Ground-state bootstrap of two capacitively coupled Josephson junctions

Superconducting islands 1 and 2 and the ground, 0, are joined by the junctions 1–2 (area 0.75) and 2–0 (area 2). A junction of the default area, 1, has capacitance C and Josephson energy 0.5, in units of e²/2C. A further capacitance C joins each of 1–0 and 2–0. H = 4nᵀc⁻¹n + V, where c is the capacitance matrix in units of C, nⱼ = −i ∂/∂φⱼ counts Cooper pairs, with no cut-off, and
  V = −cos φ₂ − 0.375 cos(φ₁ − φ₂).
Bound the ground energy E₀ on both sides.

Bounds, including derived ones, are rounded outwards (lower ones down, upper ones up). Gaps and growth factors come from the printed numbers, and keep two significant digits.

Here c = [1.75, −0.75; −0.75, 3.75], so the charging energy is (15n₁² + 6n₁n₂ + 7n₂²)/6. The ground state is invariant under (φ₁, φ₂) → (−φ₁, −φ₂). For an angle θ, write i[H, θ] = 2κm with [θ, m] = i, and V′ = i[m, V]. The stationarity of m sin tθ is the recursion 2κt⟨m cos tθ m⟩ = ⟨V′ sin tθ⟩ − ½κt³⟨cos tθ⟩. For instance, at t = 1:
  θ = φ₁ − φ₂: κ = 8/3, m = 0.75n₁ − 0.25n₂, V′ = −0.25 sin φ₂ + 0.375 sin(φ₁ − φ₂)
    ⟨m cos θ m⟩ = (9 + 6⟨cos φ₁⟩ − 64⟨cos(φ₁ − φ₂)⟩ − 6⟨cos(φ₁ − 2φ₂)⟩ − 9⟨cos(2φ₁ − 2φ₂)⟩)/256
  θ = φ₂: κ = 7/6, m = (3n₁ + 7n₂)/7, V′ = (14 sin φ₂ − 3 sin(φ₁ − φ₂))/14
    ⟨m cos θ m⟩ = (42 + 9⟨cos φ₁⟩ − 49⟨cos φ₂⟩ − 42⟨cos 2φ₂⟩ − 9⟨cos(φ₁ − 2φ₂)⟩)/196

For a real periodic F, H is the local energy ε = (H exp F)/exp F plus a positive form in the operators ∂ⱼ − ∂ⱼF. Take
  F = 0.49 cos φ₂ + 0.12 cos(φ₁ − φ₂)
  ∂₁F = −0.12 sin(φ₁ − φ₂)
  ∂₂F = −0.49 sin φ₂ + 0.12 sin(φ₁ − φ₂)
  ε = (−19111 − 4704 cos φ₁ − 51400 cos φ₂ − 6600 cos(φ₁ − φ₂) + 16807 cos 2φ₂ + 4704 cos(φ₁ − 2φ₂) + 2304 cos(2φ₁ − 2φ₂))/120000
A sum of squares proves ε ≥ −0.55, so E₀ ≥ −0.55. With more harmonics,
  F = 0.02 cos φ₁ + 0.65 cos φ₂ + 0.13 cos(φ₁ − φ₂) − 0.03 cos 2φ₂ − 0.01 cos(φ₁ − 2φ₂)
  ε = (−32622 − 892 cos φ₁ − 23644 cos φ₂ + 60 cos 2φ₁ + 1404 cos(φ₁ + φ₂) − 2750 cos(φ₁ − φ₂) + 12811 cos 2φ₂ + 624 cos(2φ₁ − φ₂) − 72 cos(φ₁ + 2φ₂) + 632 cos(φ₁ − 2φ₂) − 5460 cos 3φ₂ + 2668 cos(2φ₁ − 2φ₂) − 2054 cos(φ₁ − 3φ₂) + 252 cos 4φ₂ − 520 cos(2φ₁ − 3φ₂) + 132 cos(φ₁ − 4φ₂) + 31 cos(2φ₁ − 4φ₂))/120000
Now ε ≥ −0.441, so E₀ ≥ −0.441.

At level L, an operator O combines products of up to L of V's exponentials, and of up to L − 1 with one nⱼ. Every state has ⟨O†O⟩ ≥ 0, and the ground state is stationary and has ⟨O†[H, O]⟩ ≥ 0 too. The least and greatest ⟨H⟩ that they allow bound E₀, by exactly checked semidefinite duals. The gap is from the lower bound to the best trial energy, relative to the energy gained from V, −E₀ ≈ 0.370.

L | operators | lower, from ⟨O†O⟩ alone | lower | upper | gap | seconds
1 | 7 | −0.493 | −0.432 | none | 0.17 | 0.08
2 | 23 | −0.3797 | −0.37003 | 0.430 | 8.2×10⁻⁴ | 0.2
3 | 51 | −0.3709 | −0.369726488 | 0.182 | 2.4×10⁻⁷ | 2

Trial states give E₀ ≤ −0.351 (a product state) and E₀ ≤ −0.369726400 (all |nⱼ| ≤ 15). The bootstrap's upper bound can't pass about 0.082, the ground energy with n shifted by (0.5, 0), whose commutators are the same. With constraints left out at level 2:

restriction | lower | distance from the best trial energy grows by
no exponential multiplies an nⱼ | −0.383 | ×44
only multiples of one term's angle | −0.37033 | ×2.0
⟨O†[H, O]⟩ ≥ 0 only at level 1, stationarity kept | −0.3791 | ×31
no product of two exponentials | −0.384 | ×47
no new operator uses φ₂ | −0.428 | ×190

The constraints bound other means too. The last two columns are uncertified.

mean of | certified at level 2, with ⟨H⟩ ≤ the trial energy | an optimum of ⟨O†O⟩ ≥ 0 at level 1 | product state
cos(φ₁ − φ₂) | [0.1406, 0.1463] | 0.27 | 0.050
cos φ₂ | [0.570, 0.587] | 0.63 | 0.58
n₁² | [0.01026, 0.01126] | 0.020 | 0.0038
n₁n₂ | [−0.00944, −0.00862] | −0.011 | 0 within 10⁻⁴
n₂² | [0.203, 0.217] | 0.17 | 0.20

O = −sin φ₂ − 0.1 sin(φ₁ − φ₂) has zero mean, ⟨O[H, O]⟩ ≤ 0.675 and ⟨O²⟩ ≥ 0.425, so E₁ − E₀ ≤ 1.589 (diagonalization gives 1.429). Second-order perturbation theory gives −0.4549, which is provably too low.